Density-matrix bounds for nitrogen trifluoride (NF₃) as its N–F bonds stretch, (6e, 6o)

The model geometry is C3v, with these bond lengths in Å: each N–F 1.35. Angle: F1–N–F2 102°. From there N–F1, N–F2 and N–F3 are set to r = 1.1, 1.35, 1.6, 2, 2.3, 2.7 and 3.4 Å, the pieces moving rigidly. At each point H is the Coulomb Hamiltonian of 6 electrons in the 6 natural orbitals of a ¹A′ CASSCF/def2-SVP solution, with 14 inner orbitals (9 a′, 5 a″) kept full. This finite model is defined by its integrals in double precision, and its lower bounds say nothing about the continuum.

Orbitals at 1.35 Å (Cs labels; main atomic weights):
1 (a′): σ(N–F); F 2p 54%, N 2p 39%
2 (a′): σ(N–F1); F1 2p 45%, N 2p 31%
3 (a″): σ(N–F2, N–F3); F2/F3 2p 68%, N 2p 31%
4 (a′): σ*(N–F); F 2p 40%, N 2p 26%, N 2s 25%
5 (a′): σ*(N–F1); N 2p 56%, F1 2p 19%
6 (a″): σ*(N–F2, N–F3); N 2p 56%, F2/F3 2p 30%

E(r) is H's lowest singlet eigenvalue, in millihartree (mEh) from −352.242 hartree. The correlation energy will mean its depth below the restricted Hartree–Fock solution of H that is reached from Φ, the closed-shell determinant of these orbitals with most weight in that state. How do the lower bounds hold up along this path, and do MP2 or coupled cluster fall below them?

Energy bounds are rounded outwards (lower ones down, upper ones up), and MP2, CCSD and CCSD(T) energies towards E. The bounds' gaps, and the percentages that follow, come from the printed numbers, and are rounded up where marked ≤.

⟨H⟩ is linear in the one- and two-electron density matrices (the moments), so its minimum under conditions that every state obeys is a lower bound, here certified in interval arithmetic. The minimizing moments are called the optimum. With annihilators a, occupations n = a†a and their total N, ⟨B†B⟩ ≥ 0 for any linear combination B of monomials aa (D), a†a† (Q) or a†a (G). For aaa (T1) or a†aa (T2), the three-electron terms cancel in ⟨B†B + BB†⟩ ≥ 0. The moments are spin-invariant, and obey the sum rules ⟨X(N − 6)⟩ = ⟨XS_z⟩ = 0 for X = 1 or a†a.

Full CI gives the trial state Ψ (¹A′), which is numerically exact, so the gaps below are the lower bounds' own slack.
r | natural occupations | weight of Φ | correlation energy | E ≤
1.1 Å | 1.99 1.99 1.99 0.01 0.01 0.01 | 0.98 | 61.0 | 195.997
1.35 Å | 1.96 1.96 1.96 0.05 0.04 0.04 | 0.94 | 115 | −115.059
1.6 Å | 1.87 1.87 1.87 0.15 0.12 0.12 | 0.82 | 206 | −59.280
2 Å | 1.58 1.58 1.51 0.49 0.42 0.42 | 0.46 | 431 | 37.682
2.3 Å | 1.32 1.32 1.25 0.75 0.68 0.68 | 0.23 | 611 | 59.622
2.7 Å | 1.14 1.14 1.10 0.90 0.86 0.86 | 0.11 | 751 | 65.307
3.4 Å | 1.04 1.04 1.02 0.98 0.96 0.96 | 0.07 | 849 | 67.179

Lower bounds, with each gap as a share of the correlation energy:
r | DQ | DQG | DQG+T1 | DQG+T1+T2
1.1 Å | 76.0 (197%) | 193.26 (4.5%) | 195.717 (0.46%) | 195.977 (0.033%)
1.35 Å | −345 (200%) | −119.87 (4.2%) | −116.238 (1.0%) | −115.206 (0.13%)
1.6 Å | −464 (196%) | −68.68 (4.6%) | −63.17 (1.9%) | −59.949 (0.32%)
2 Å | −684 (167%) | 19.07 (4.3%) | 30.06 (1.8%) | 36.111 (0.36%)
2.3 Å | −838 (147%) | 46.24 (2.2%) | 56.70 (0.48%) | 59.030 (0.097%)
2.7 Å | −972 (138%) | 61.21 (0.55%) | 65.051 (0.034%) | 65.237 (0.0093%)
3.4 Å | −1120 (140%) | 66.878 (0.035%) | 67.177 (≤ 0.00024%) | 67.177 (≤ 0.00024%)
mean seconds | 0.02 | 0.05 | 0.09 | 0.4

Next is the DQG optimum, uncertified. An eigenvalue is the least value of a condition's mean square over B with coefficients of norm 1 (– if above −10⁻⁵).
r | DQG gap | largest difference from Ψ's occupations | T1 eigenvalue | T2 eigenvalue | gap closed by T1
1.1 Å | 2.737 | 0.0014 | −0.0013 | −0.0018 | 90%
1.35 Å | 4.811 | 0.0055 | −0.0051 | −0.0067 | 75%
1.6 Å | 9.40 | 0.024 | −0.018 | −0.022 | 59%
2 Å | 18.612 | 0.022 | −0.042 | −0.069 | 59%
2.3 Å | 13.382 | 0.050 | −0.071 | −0.12 | 78%
2.7 Å | 4.097 | 0.049 | −0.087 | −0.16 | 94%
3.4 Å | 0.301 | 0.015 | −0.091 | −0.16 | 99.3%

At 1.35 Å, Ψ has the leading weights |222000⟩ 0.940, |112110⟩ 0.010, |121101⟩ 0.010 (digits are occupations of that point's natural orbitals, in order). The DQG optimum violates T1, for example on orbitals 1 [σ(N–F)], 2 [σ(N–F1)], 3 [σ(N–F2, N–F3)], 4 [σ*(N–F)], 5 [σ*(N–F1)] and 6 [σ*(N–F2, N–F3)]. Take B₁ = a₆↑a₂↑a₁↑, B₂ = a₅↑a₃↑a₁↑ and B₃ = a₄↑a₃↑a₁↑ (braces are anticommutators).
rounded mean of | Ψ | DQG
{B₁†, B₁} = n₁↑n₂↑n₆↑ + (1−n₁↑)(1−n₂↑)(1−n₆↑) = 1 − n₁↑ − n₂↑ − n₆↑ + n₁↑n₂↑ + n₁↑n₆↑ + n₂↑n₆↑ | 0.0122 | 0.0129
{B₂†, B₂} = n₁↑n₃↑n₅↑ + (1−n₁↑)(1−n₃↑)(1−n₅↑) | 0.0122 | 0.0129
{B₃†, B₃} = n₁↑n₃↑n₄↑ + (1−n₁↑)(1−n₃↑)(1−n₄↑) | 0.0058 | 0.0021
{B₁†, B₂} = [n₁↑ + (1−n₁↑)]a†₂↑a†₆↑a₅↑a₃↑ = a†₂↑a†₆↑a₅↑a₃↑ | 0.0081 | 0.0101
{B₁†, B₃} = [n₁↑ + (1−n₁↑)]a†₂↑a†₆↑a₄↑a₃↑ = a†₂↑a†₆↑a₄↑a₃↑ | 0.0034 | 0.0029
{B₂†, B₃} = [n₁↑n₃↑ − (1−n₁↑)(1−n₃↑)]a†₅↑a₄↑ = −(1 − n₁↑ − n₃↑)a†₅↑a₄↑ | −0.0034 | −0.0029
For B = B₁ − B₂ − B₃, the last column gives ⟨B†B + BB†⟩ = 0.0129 + 0.0129 + 0.0021 − 2×0.0101 − 2×0.0029 − 2×0.0029 = −0.0039, against 0.0004 in Ψ. Alone, this 3×3 block gives E ≥ −119.68, closing 3.9% of the gap.

That optimum also violates T2, for example on orbitals 1 [σ(N–F)], 3 [σ(N–F2, N–F3)], 4 [σ*(N–F)], 5 [σ*(N–F1)] and 6 [σ*(N–F2, N–F3)]. Take B₁ = a†₄↓a₅↑a₁↑, B₂ = a†₅↓a₆↑a₃↑ and B₃ = a†₅↓a₄↑a₁↑, with {B₁†, B₂} = 0.
rounded mean of | Ψ | DQG
{B₁†, B₁} = n₁↑(1−n₄↓)n₅↑ + (1−n₁↑)n₄↓(1−n₅↑) = n₄↓ − n₁↑n₄↓ + n₁↑n₅↑ − n₄↓n₅↑ | 0.0178 | 0.0235
{B₂†, B₂} = n₃↑(1−n₅↓)n₆↑ + (1−n₃↑)n₅↓(1−n₆↑) | 0.0056 | 0.0064
{B₃†, B₃} = n₁↑n₄↑(1−n₅↓) + (1−n₁↑)(1−n₄↑)n₅↓ | 0.0096 | 0.0039
{B₁†, B₃} = −[n₁↑ + (1−n₁↑)]a†₅↑a†₅↓a₄↓a₄↑ = −a†₅↑a†₅↓a₄↓a₄↑ | −0.0069 | −0.0094
{B₂†, B₃} = [(1−n₅↓) + n₅↓]a†₃↑a†₆↑a₄↑a₁↑ = a†₃↑a†₆↑a₄↑a₁↑ | −0.0043 | −0.0038
For B = B₁ + B₂ + 2B₃, the last column gives ⟨B†B + BB†⟩ = 0.0235 + 0.0064 + 4×0.0039 − 4×0.0094 − 4×0.0038 = −0.0073, against 0.0170 in Ψ. Alone, this 3×3 block gives E ≥ −119.77, closing 2.1% of the gap.

At 2 Å, where the DQG gap is largest in mEh, Ψ has the leading weights |222000⟩ 0.459, |121110⟩ 0.084, |211101⟩ 0.084. The DQG optimum violates T1, for example on orbitals 2 [σ(N–F2, N–F3)], 4 [σ*(N–F)] and 6 [σ*(N–F2, N–F3)]. Take B₁ = a₄↓a₄↑a₂↑ and B₂ = a₆↓a₆↑a₂↑.
rounded mean of | Ψ | DQG
{B₁†, B₁} = n₂↑n₄↑n₄↓ + (1−n₂↑)(1−n₄↑)(1−n₄↓) = 1 − n₂↑ − n₄↑ − n₄↓ + n₂↑n₄↑ + n₂↑n₄↓ + n₄↑n₄↓ | 0.177 | 0.182
{B₂†, B₂} = n₂↑n₆↑n₆↓ + (1−n₂↑)(1−n₆↑)(1−n₆↓) | 0.024 | 0.000
{B₁†, B₂} = [n₂↑ + (1−n₂↑)]a†₄↑a†₄↓a₆↓a₆↑ = a†₄↑a†₄↓a₆↓a₆↑ | 0.041 | 0.052
In the last column B₂ has a mean square of about zero, which by Cauchy–Schwarz leaves no room for such a cross term. For B = B₁ − 3B₂, ⟨B†B + BB†⟩ = 0.182 + 9×0.000 − 6×0.052 = −0.130, against 0.147 in Ψ. Alone, this 2×2 block gives E ≥ 19.32, closing 1.3% of the gap.

That optimum also violates T2, for example on orbitals 1 [σ(N–F1)], 4 [σ*(N–F)], 5 [σ*(N–F1)] and 6 [σ*(N–F2, N–F3)]. Take B₁ = a†₅↓a₄↑a₁↓, B₂ = a†₆↓a₆↑a₁↓ and B₃ = a†₄↓a₅↑a₁↓.
rounded mean of | Ψ | DQG
{B₁†, B₁} = n₁↓n₄↑(1−n₅↓) + (1−n₁↓)(1−n₄↑)n₅↓ = n₅↓ + n₁↓n₄↑ − n₁↓n₅↓ − n₄↑n₅↓ | 0.214 | 0.226
{B₂†, B₂} = n₁↓n₆↑(1−n₆↓) + (1−n₁↓)(1−n₆↑)n₆↓ | 0.098 | 0.076
{B₃†, B₃} = n₁↓(1−n₄↓)n₅↑ + (1−n₁↓)n₄↓(1−n₅↑) | 0.037 | 0.012
{B₁†, B₂} = [n₁↓ + (1−n₁↓)]a†₄↑a†₆↓a₆↑a₅↓ = a†₄↑a†₆↓a₆↑a₅↓ | −0.027 | −0.033
{B₁†, B₃} = −[n₁↓ + (1−n₁↓)]a†₄↑a†₄↓a₅↓a₅↑ = −a†₄↑a†₄↓a₅↓a₅↑ | −0.041 | −0.052
{B₂†, B₃} = [n₁↓ + (1−n₁↓)]a†₄↓a†₆↑a₆↓a₅↑ = a†₄↓a†₆↑a₆↓a₅↑ | −0.027 | −0.033
For B = B₁ + B₂ + 3B₃, the last column gives ⟨B†B + BB†⟩ = 0.226 + 0.076 + 9×0.012 − 2×0.033 − 6×0.052 − 6×0.033 = −0.166, against 0.183 in Ψ. Alone, this 3×3 block gives E ≥ 19.28, closing 1.1% of the gap.

At 3.4 Å, Ψ has the leading weights |121110⟩ 0.088, |211101⟩ 0.088, |112011⟩ 0.086. The DQG optimum violates T1, for example on orbitals 1 [σ(N–F1)], 3 [σ(N–F)] and 5 [σ*(N–F1)]. Take B₁ = a₅↑a₃↓a₃↑ and B₂ = a₅↑a₁↓a₁↑.
rounded mean of | Ψ | DQG
{B₁†, B₁} = n₃↑n₃↓n₅↑ + (1−n₃↑)(1−n₃↓)(1−n₅↑) = 1 − n₃↑ − n₃↓ − n₅↑ + n₃↑n₃↓ + n₃↑n₅↑ + n₃↓n₅↑ | 0.333 | 0.253
{B₂†, B₂} = n₁↑n₁↓n₅↑ + (1−n₁↑)(1−n₁↓)(1−n₅↑) | 0.000 | 0.000
{B₁†, B₂} = [n₅↑ + (1−n₅↑)]a†₃↑a†₃↓a₁↓a₁↑ = a†₃↑a†₃↓a₁↓a₁↑ | 0.000 | 0.073
In the last column B₂ has a mean square of about zero, which by Cauchy–Schwarz leaves no room for such a cross term. For B = B₁ − 3B₂, ⟨B†B + BB†⟩ = 0.253 + 9×0.000 − 6×0.073 = −0.185, against 0.333 in Ψ. Alone, this 2×2 block, the better of two tried, gives E ≥ 66.888, closing 3.3% of the gap.

MP2, CCSD (iterated from the CISD amplitudes) and CCSD(T) are floating-point values for the same H, on the restricted Hartree–Fock solution that Φ relaxes to. A value below a lower bound is marked with the first rung that shows it. A – means that the method was not run, the reference being too poor, or did not converge. A ? means that the printed bounds do not decide. Unmarked values lie above E.
r | HOMO–LUMO gap (hartree) | MP2 | CCSD | CCSD(T)
1.1 Å | 2.23 | 210.2 | 196.096 | 196.011
1.35 Å | 1.26 | −82.0 | −114.50 | −115.000
1.6 Å | 0.78 | 10.0 | −57.88 | −59.62 ?
2 Å | 0.44 | 184.3 | 7.7 < DQG | −0.9 < DQG
2.3 Å | 0.29 | 288.6 | −88.9 < DQG | −341.1 < DQG
2.7 Å | 0.16 | 350.4 | – | –
3.4 Å | 0.10 | 29.7 < DQG | 249.8 | −216.4 < DQG
CCSD is below this H's exact energy at 2 Å and 2.3 Å, at 2.3 Å by at least 59.030 − (−88.9) = 147.93 mEh (24% of the correlation energy). CCSD(T) is below this H's exact energy at 2 Å, 2.3 Å and 3.4 Å, at 2.3 Å by at least 59.030 − (−341.1) = 400.13 mEh (65% of the correlation energy). MP2 is below this H's exact energy at 3.4 Å, by at least 67.177 − 29.7 = 37.477 mEh (4.4% of the correlation energy).

One point's lower bound and another's upper bound enclose E(3.4 Å) − E(1.35 Å), which the trial energies put at 182.238.
conditions | at least | at most | width over that
DQG | 66.878 − (−115.059) = 181.937 | 67.179 − (−119.87) = 187.049 | 2.8%
DQG+T1 | 67.177 − (−115.059) = 182.236 | 67.179 − (−116.238) = 183.417 | 0.65%
DQG+T1+T2 | 67.177 − (−115.059) = 182.236 | 67.179 − (−115.206) = 182.385 | 0.082%
DQG proves that 1.35 Å is the lowest of these points in this orbital space, whereas DQ cannot rule out 1.6 Å, 2 Å, 2.3 Å, 2.7 Å or 3.4 Å.